Hexadecapole sum rules for the m = 2 state of planar hydrogen, and the bounds that they give

In atomic units and the continuum, H = −½∇² − 1/r in the plane, and ψ is its nodeless state with m = 2, of energy E = −2/25. The operator W = (x + iy)⁴ raises its angular momentum by 4. Let w be the weights of the normalized Wψ on the levels of H, continuum included, and ω their energies above E, in units of 2|E|. From the sums t_k = Σw/ωᵏ, bound P = Σwω/(ω² − ν²), this channel's part of the response at the real frequency ν = 1/3; and the weight C in the continuum. Bounds are rounded outwards. Widths are taken from the printed bounds; other table entries, intermediate steps and diagnostics use unrounded values.

With s = 2r/5, the reduced radial function of Wψ is g = s^(13/2) e⁻ˢ, with the moments ⟨s⁻²⟩ = 1/39, ⟨s⁻¹⟩ = 2/13, ⟨s⟩ = 7, ⟨s²⟩ = 105/2 and ⟨s³⟩ = 420. In its channel, K = (H − E)/(2|E|) acts as K sʲg = [(j + 4)sʲ⁻¹ − ½j(j + 12)sʲ⁻²]g. Its lowest levels are ω₁ = ½(1 − (5/13)²) = 72/169 and ω₂ = ½(1 − (1/3)²) = 4/9, and the continuum starts at ½. Since Kg = 4g/s, t₋₁ = 8/13 and t₋₂ = 16/39.

Inverse powers stay polynomial (Dalgarno–Lewis). Matching from the top power down gives K⁻¹g = (13/40 + s/5)g, K⁻²g = (247/960 + 19s/120 + s²/30)g and K⁻³g = (1313/4608 + 101s/576 + 223s²/5040 + s³/210)g. So t₁ = 13/40 + 7/5 = 69/40, t₂ = ‖K⁻¹g‖²/‖g‖² = 169/1600 + 91/100 + 21/10 = 997/320, and likewise t₃ = 8963/1536, t₄ = 2074189/184320 and t₅ = 98327623/4423680. All sums to t₁₈ take 28 ms in exact arithmetic. They are moments in u = 1/ω, which lies between 0 and 169/72. Gauss's rule with k free nodes matches 2k moments, and Radau's, with one more node fixed, matches 2k + 1. If a function's next derivative keeps one sign, so does the error of either.

P is the integral of v/(1 − v/9) over v = u², with weights wω whose moments are t₋₁, t₁, t₃, …; these rules are its Padé approximants. The mean is t₁/t₋₁ = 897/320, and the function is convex, so P ≥ (69/40)/(1 − 299/960) = 1656/661 ≈ 2.505. The variance of v is 124787/76800. All derivatives are positive, so a node at the end, 1/ω₁² = 28561/5184, gives an upper bound. It takes the share 0.18156 and leaves the rest at 2.2027, so P ≤ (8/13)(0.18156×14.206 + 0.81844×2.9166) ≈ 3.057.
k | last sum used | Gauss | Radau | width/P
1 | t₃ | 2.50 | 3.06 | 19%
2 | t₇ | 2.877 | 2.908 | 1.1%
3 | t₁₁ | 2.9002 | 2.9021 | 0.065%
4 | t₁₅ | 2.90166 | 2.90177 | 0.0038%
The closed-form spectrum gives P = 2.90175 to six digits (uncertified).

The continuum is u ≤ 2. Under the weights w, u has mean 69/40 and variance 997/320 − (69/40)² = 7/50. By Cantelli, C ≥ (11/40)²/(7/50 + (11/40)²) = 121/345 ≈ 0.3507. With k = 2, the rule that has a node at 2 puts the rounded weights 0.3566 at 1.227, 0.6431 at 2.000 and 0.0003 at 4.815 (a node may lie outside the spectrum). Its weight below 2, without and with that node, encloses C (Chebyshev–Markov–Stieltjes). The width is that node's weight.
k | last sum used | lower | upper | width/C
1 | t₂ | 0.35 | 1.00 | 88%
2 | t₄ | 0.35 | 1.00 | 88%
3 | t₆ | 0.480 | 0.934 | 62%
4 | t₈ | 0.547 | 0.891 | 47%
5 | t₁₀ | 0.552 | 0.889 | 46%
6 | t₁₂ | 0.568 | 0.880 | 42%
The closed-form spectrum gives C = 0.737922 to six digits (uncertified).